Quantum Max Cut on a graph with 7 vertices and 8 edges

On 7 qubits, hᵢⱼ = (1 − SWAPᵢⱼ)/2 projects on a singlet. Bound the top eigenvalue λ of Σ hᵢⱼ over the 8 edges 1–2, 2–3, 2–4, 2–5, 2–6, 4–5, 5–6, 6–7.

Bounds are rounded outwards (lower ones down, upper ones up). Percentages come from the printed bounds, and the share of λ that the matching achieves is rounded down.

Any state's score bounds λ from below. A maximum cut, {1,3,4,6} | {2,5,7}, misses 2–5, and scores 7/2 as a product state. Singlets on the matching 1–2, 4–5, 6–7 leave 1/4 on the other edges, and score 3 + 5/4 = 4.25.

From above, a star of d edges has Σh ≤ (d+1)/2, so the positive parts of 2⟨h⟩ − 1 form a fractional matching. Its dual, yᵢ + yⱼ ≥ 1 with y = 1 on {2,4,6} (0 elsewhere), gives λ ≤ (8 + 3)/2 = 5.5.

Squares of Hermitian operators are nonnegative, and expand by h² = h and {hᵢⱼ, hᵢₖ} = (hᵢⱼ + hᵢₖ − hⱼₖ)/2.
  (3 − 2(h₁₂ + h₂₃))² = 9 − 6(h₁₂ + h₂₃) − 2h₁₃, weight 6
  (10 − 6(h₁₂ + h₂₃) − h₂₄ − 2h₂₆)² = 100 − 57(h₁₂ + h₂₃) − 12h₂₄ − 23h₂₆ − 18h₁₃ − 3(h₁₄ + h₃₄) − 6(h₁₆ + h₃₆) − h₄₆, weight 16
  (4 − h₂₅ − 3h₄₅ − 2h₅₆)² = 16 − 4.5h₂₅ − 10.5h₄₅ − 8h₅₆ − 1.5h₂₄ − h₂₆ − 3h₄₆, weight 21
  (6 − 2h₂₆ − 3h₅₆ − 4h₆₇)² = 36 − 13h₂₆ − 18h₅₆ − 22h₆₇ − 3h₂₅ − 4h₂₇ − 6h₅₇, weight 43
  (3 − 2(h₂₄ + h₂₅ + h₄₅))² = 9 − 6(h₂₄ + h₂₅ + h₄₅), weight 121
The weighted sum is ≥ 0, with constant 6×9 + 16×100 + 21×16 + 43×36 + 121×9 = 4627. Dropping non-edges, each coefficient of −h should reach 948:
  1–2, 2–3: 6×6 + 16×57 = 948
  2–4: 16×12 + 21×1.5 + 121×6 = 949.5
  2–5: 21×4.5 + 43×3 + 121×6 = 949.5
  2–6: 16×23 + 21×1 + 43×13 = 948
  4–5: 21×10.5 + 121×6 = 946.5, short by 1.5
  5–6: 21×8 + 43×18 = 942, short by 6
  6–7: 43×22 = 946, short by 2
Since h ≤ 1, λ ≤ (4627 + 9.5)/948 < 4.8909.

Diagonalization certifies 4.73232 ≤ λ ≤ 4.73233. Measured from the lower end, the stars are 16% off and these squares 3.4%. At level k of a hierarchy, a semidefinite program finds the best sum of squares of degree-k polynomials in Paulis or swaps:
  Pauli level 1 (16 moments): λ ≤ 6.5001, 37% off
  swap level 1 (81 moments): λ ≤ 4.7426, 0.22% off
  Pauli level 2 (81 moments): λ ≤ 4.7343, 0.042% off
  swap level 2 (141 moments, 0.5 s): λ ≤ 4.73233, <0.001% off

Uncertified ⟨h⟩ at swap level 1 (in brackets, the top eigenstate), for one edge of each symmetry class: 0.71 (0.71) on 1–2, 0.38 (0.38) on 2–4, 0.17 (0.15) on 2–5, 0.47 (0.46) on 2–6, 0.91 (0.92) on 4–5, 0.53 (0.53) on 5–6, 0.86 (0.86) on 6–7.

Total spin 7/2 scores 0. For each lower total spin S, the top eigenvalue, and its bound from swap level 1 with ⟨hS²⟩ = S(S+1)⟨h⟩ imposed:
  S = 5/2, irrep [6,1], dimension 7 − 1 = 6: 3.029; bound 3.029
  S = 3/2, irrep [5,2], dimension 21 − 7 = 14: 4.288; bound 4.317
  S = 1/2, irrep [4,3], dimension 35 − 21 = 14: 4.732; bound 4.739
Only S = 1/2 has a bound reaching λ.

By the printed squares alone, the matching achieves 4.25/4.8909 ≥ 86.8% of λ.